A spin glass with unequal bonds on the triangular tube, repeating every 15 sites

The infinite triangular tube has sites (0,0,0), (0,1,0), (0,0,1), repeated with period (1,0,0), with metric R² = x² + y² + yz + z². Spins σ = ±1 have H = −Σ J σσ′, with bonds on the pairs at R² = 1. The couplings have period (5,0,0). A cell's sites are a (0,0,0), b (1,0,0), c (2,0,0), d (3,0,0), e (4,0,0), f (0,1,0), g (1,1,0), h (2,1,0), i (3,1,0), j (4,1,0), k (0,0,1), l (1,0,1), m (2,0,1), n (3,0,1), o (4,0,1). Two letters name a bond, which may cross into the next cell. Unless listed, J = 1.

Sample 1: J = −1 on di; J = −2 on ab, af, ch; J = 2 on ae, bl, fj, mn; J = −3 on cm; J = 3 on bc, fg, hi, in, jo, ko.
Sample 2: J = −1 on bl, hi, no; J = −2 on ae, ej, hm; J = 2 on ab, ch, di, fg, gl, ko; J = −3 on af, cm, jo; J = 3 on bc, fj, in.
Sample 3: J = −1 on ab, ae, bc, dn, eo, fg, ij, ko; J = −2 on cd, ej; J = 2 on de, gh, gl, in; J = −3 on ak, jo, mn; J = 3 on bl, hi, no.
Sample 4: J = −1 on ae, ak, di, dn, fk, hm, kl, lm, mn; J = −2 on jo; J = 2 on cd, de, ej, in; J = −3 on ab, bg, eo, hi; J = 3 on af, bc, fg, gh.

Bound each sample's ground-state energy per cell, E₀, over all configurations of the infinite lattice.

Per cell, E = −S + 2W, where S is the sum of the strengths |J|, and W is that sum over the broken (positive) terms. A loop with a negative product of J is frustrated: it must break a bond. If such loops are weighted so that those through each term add to at most its strength, their total weight is at most W. Those tried here repeat no letter, and loops must close in the infinite lattice.

Sample 1 has S = 51. Its shortest candidates have 3 terms (afk, din), and the best weights give W ≥ 2. Breaking ak, di in every cell would pay for these, but gives aejf no break. Allowing up to 4, 5 terms (8, 24 candidates) gives 5, 6.
The certificate puts weight 1 on din, ablk, aejf, bcml, bchg, aeokf. So E₀ ≥ −51 + 2·6 = −39.
Setting σ = −1 only on a, h, i, j, m, n, o, and reversing all spins with each step of (5,0,0), breaks ak, dn, ej, eo, gh, lm, so W = 6 and E₀ = −39. The shortest loops proved 33% of W. A ground state can break terms with spare strength only at zero density, and here these are ab, bc, cd, ch, cm, de, fg, fj, gl, hi, hm, ij, in, jo, ko, mn, no.

Sample 2 has S = 51. Its shortest candidates have 3 terms (afk, bgl), and the best weights give W ≥ 2. Breaking ak, bg in every cell would pay for these, but gives aejf no break. Allowing up to 4 terms (12 candidates) gives 8.
The certificate puts weight 2 on aejf; 1 on ablk, abgf, cdih, deon, fjok, ghml. So E₀ ≥ −51 + 2·8 = −35.
Setting σ = +1 only on a, b, c, e, h, k, o breaks ae, bg, cd, de, fk, gh, kl, so W = 8 and E₀ = −35. The shortest loops proved 25% of W. Strength is spare on bc, ch, cm, di, fg, gl, hm, ij, in, jo, ko, mn.

Sample 3 has S = 48. Its shortest candidates have 3 terms (afk, din, ejo), and the best weights give W ≥ 3. Breaking af, di, eo in every cell would pay for these, but gives bcml no break. Allowing up to 4, 5 terms (9, 31 candidates) gives 11/2, 7.
The certificate puts weight 1 on ejo, bcml, cdih, fglk, hinm, afjok, dejin. So E₀ ≥ −48 + 2·7 = −34.
Setting σ = +1 only on a, c, f, j, m breaks ch, dn, eo, fk, hm, ko, lm, so W = 7 and E₀ = −34. The shortest loops proved 43% of W. Strength is spare on ab, ae, ak, bg, bl, cd, de, gh, gl, hi, jo, mn, no.

Sample 4 has S = 51. Its shortest candidates have 3 terms (bgl, chm), and the best weights give W ≥ 2. Breaking bl, ch in every cell would pay for these, but gives aeok no break. Allowing up to 4, 5, 6 terms (10, 26, 44 candidates) gives 5, 5, 6.
The certificate puts weight 1 on bgl, aeok, bchg, hinm, ijon, bcdihg. So E₀ ≥ −51 + 2·6 = −39.
Setting σ = −1 only on a, f, g, h, l, n, o, and reversing all spins with each step of (5,0,0), breaks ae, bl, ch, di, in, so W = 6 and E₀ = −39. The shortest loops proved 33% of W. Strength is spare on ab, af, bc, cd, cm, de, dn, ej, eo, fg, fj, fk, gh, hi, jo, kl, lm.

All this took 0.1 s, with the cell's loops already listed.